Exactly solvable pieces for the mixed-spin (1, 2) Heisenberg model on the two-sublattice square lattice

Spins 1 (A sites) and 2 (B sites) sit on the infinite square lattice. Its 2D cell has two sites (A, B), and B(1,0) is B shifted by (1,0) cells. Each cell's four bonds are equivalent, with J = 1: A–B, A–B(1,0), A–B(0,1), A–B(1,1).
H = Σ J Sᵢ·Sⱼ counts each bond once, with ħ = 1. Bound the ground-state energy per site, e.

Decimal bounds are rounded outwards (lower ones down, upper ones up). Gaps and percentages come from the printed numbers.

Let c be the mean of ⟨S·S⟩ over the bonds. There are 2 bonds per site, so e = 2c. An operator inequality on a small piece, averaged over its symmetry copies, constrains c in any state. Minimizing e under such constraints gives a lower bound. A piece's sites are numbered as listed, and a sum of spins shares its letter with its quantum number.

Single bonds allow −3 ≤ c ≤ 2 for spins 1 and 2, so e ≥ −6, with the optimum c = −3.

Stars.
(a) On the four-arm star {A, B, B(1,0), B(0,1), B(1,1)}, K = S₂+S₃+S₄+S₅ and T = S₁+K give S₁·K = (1/2)T(T+1) − (1/2)K(K+1) − 1, with minimum −9 at (K, T) = (8, 7) (next −8 at (7, 6), then −7 at (6, 5)). Its four bonds give 4c ≥ −9, which the last optimum's −12 violates.
By (a), e = (1/2)(4c) ≥ −9/2, now at c = −9/4.

Complete multipartite pieces.
(b) On the square {A, A(1,0), B(1,0), B(1,1)} (opposite corners first), K = S₁+S₂, L = S₃+S₄ and T = K+L give K·L = (1/2)T(T+1) − (1/2)L(L+1) − (1/2)K(K+1), with minimum −10 at (K, L, T) = (2, 4, 2) (next −8 at (2, 3, 1)). Its four bonds give 4c ≥ −10, which the last optimum's −9 satisfies.
They gain nothing, as c = −9/4 still satisfies the one inequality kept for these pieces.

Trial states give upper bounds.
Put B down and A up in every cell. Then 4 of 4 bonds are antiparallel, so c = −2 and e ≤ −4.
On each antiparallel bond, with i up and j down, now apply exp(−2iθ SˣᵢSʸⱼ), and write s = sin θ, u = cos θ. These gates commute, and a partner of spin S shortens a site's mean spin by u^(2S). Summing 2S over a site's partners gives m = 16 (A) and 8 (B). With g = uᵐ⁻¹, a gated bond's ⟨S·S⟩ is multiplied by gᵢgⱼ + s(gᵢ + gⱼ):
  c = −2u²² − 2su⁷ − 2su¹⁵
At s = 0.09, c ≈ −2.1731 and e ≤ −4.3462.

Each row keeps the pieces above it, except in the last column. Gaps run from the exact fractions above to the −4.3462 of the gated state, relative to its magnitude.
pieces added | inequalities kept for these pieces (the strongest for each left side) | e ≥ | gap | e ≥ from these and single bonds
single bonds | 2 | −6.0000 | 38% | −6.0000
stars | 1 | −4.5000 | 3.5% | −4.5000
complete multipartite pieces | 1 | −4.5000 | 3.5% | −5.0000
The last column also rests on:
  for complete multipartite pieces, e = (1/2)(4c) ≥ −5

So −4.5000 ≤ e ≤ −4.3462.